Weighted Anderson clusters for the spin-(½, 1, ½, 3/2) Heisenberg chain with bond pattern J, J, J′, J′

Each cell n ∈ ℤ has spins aₙ, bₙ, cₙ and dₙ of lengths ½, 1, ½ and 3/2 (ħ = 1), and

H = Σₙ [aₙ·bₙ + bₙ·cₙ + 0.25 (cₙ·dₙ + dₙ·aₙ₊₁)].

Bound the ground-state energy per cell, e, by sharing each coupling among its copies in a finite cluster, equally and then optimally.

Gaps and percentage ranges come from the printed, rounded bounds, and the ranges are rounded outwards (lower ends down, upper ends up).

If the translates of K add up to H, then e is at least K's lowest level. All bounds are verified and rounded outwards. On the consecutive sites c₁, d₁, a₂, b₂, c₂, d₂ (written c₁…d₂), equal shares give

K = a₂·b₂ + b₂·c₂ + (1/8) (c₁·d₁ + c₂·d₂) + (1/4) d₁·a₂.

The lowest sectors of K begin at −2.193 for total spin ½ (14 multiplets), −2.209 for 3/2 (21), −2.234 for 5/2 (19) and −1.989 for 7/2 (12). So e ≥ −2.234.

The lowest multiplet has ⟨c₁·d₁⟩ = −1.24 and ⟨c₂·d₂⟩ = −0.32. To first order, moving part of a positive coupling to a copy with a higher mean raises the level. Optimizing and rounding gives

K = a₂·b₂ + b₂·c₂ + 0.25 c₂·d₂ + 0.25 d₁·a₂.

The lowest sectors of K begin at −2.058 for total spin ½, −2.091 for 3/2, −2.13574 for 5/2 and −2.13574 for 7/2. So e ≥ −2.1358. These shares leave c₁ out altogether.

Matrix-product states of bond dimension χ give e ≤ −2.1315 (χ = 2), −2.13447 (χ = 4) and −2.13450 (χ = 8 to 48). For 9 of the 20 clusters tried, picked by their results, the table has the lower bound with equal shares, that level's total spin, and the bound with optimized shares. A gap is the distance to −2.13450 as a fraction of |e| ≈ 2.13450.

cluster | spins | states | equal shares | total spin | gap | optimized | gap | time
a₁…a₂ | 5 | 96 | −2.362 | 1 | 11% | −2.362 | 11% | 0.01 s
c₁…c₂ | 5 | 96 | −2.362 | 1 | 11% | −2.362 | 11% | 0.01 s
b₁…b₂ | 5 | 144 | −2.205 | 5/2 | 3.3% | −2.205 | 3.3% | 0.01 s
d₁…d₂ | 5 | 192 | −2.1358 | 3 | 0.061% | −2.1358 | 0.061% | 0.01 s
c₁…d₂ | 6 | 384 | −2.234 | 5/2 | 4.7% | −2.1358 | 0.061% | 0.01 s
b₁…d₂ | 7 | 1152 | −2.155 | 7/2 | 0.96% | −2.1358 | 0.061% | 0.05 s
a₁…d₂ | 8 | 2304 | −2.178 | 3 | 2.0% | −2.1357 | 0.056% | 0.1 s
d₁…d₃ | 9 | 9216 | −2.13513 | 9/2 | 0.030% | −2.13510 | 0.028% | 0.2 s
c₁…d₃ | 10 | 18432 | −2.199 | 4 | 3.0% | −2.13510 | 0.028% | 1 s

So −2.13510 ≤ e ≤ −2.13450. The lower bound comes from the row d₁…d₃, whose shares are listed below. The cluster a₁…a₂, which cuts d₀·a₁ on the left and a₂·b₂ on the right, leaves an optimized gap of 0.22750, which is 175 times the 0.00130 of d₁…d₂, which cuts c₁·d₁ on the left and d₂·a₃ on the right. On a₁…d₂ optimizing gains 0.0423. With the rest kept equal, reweighting aₙ·bₙ and bₙ·cₙ alone recovers 89% of the unrounded gain; cₙ·dₙ alone, 8% (separate gains need not add up).

On d₁…d₃, the rounded shares below, listed from left to right, prove e ≥ −2.13510. At the optimum, some state of the lowest level gives all copies of a term one mean. The means are uncertified.

term | copies' means at equal shares | new shares | common mean at the optimum | trial state
aₙ·bₙ | −0.94, −0.94 | 0.49, 0.51 | −0.937 | −0.938
bₙ·cₙ | −0.94, −0.94 | 0.51, 0.49 | −0.937 | −0.938
cₙ·dₙ | −0.52, −0.52 | 0.13, 0.12 | −0.521 | −0.517
dₙ·aₙ₊₁ | −0.52, −0.52 | 0.12, 0.13 | −0.521 | −0.517

The classical energy is −1.375, so fluctuations deepen it by 55.2 to 55.3%. Linear spin-wave theory gives −2.0248, above [−2.13510, −2.13450].

With coupling J on cₙ·dₙ and dₙ·aₙ₊₁, the cluster c₁…d₂ has these rounded best shares. The upper bounds use χ ≤ 16.

J | equal-share bound | shares of cₙ·dₙ | e ≥ | e ≤
0.125 | −2.098 | 0, 0.125 | −2.034374 | −2.034280
0.375 | −2.405 | 0, 0.375 | −2.2915 | −2.2869
0.5 | −2.604 | 0, 0.5 | −2.4859 | −2.4761
0.75 | −3.059 | 0, 0.75 | −2.948 | −2.923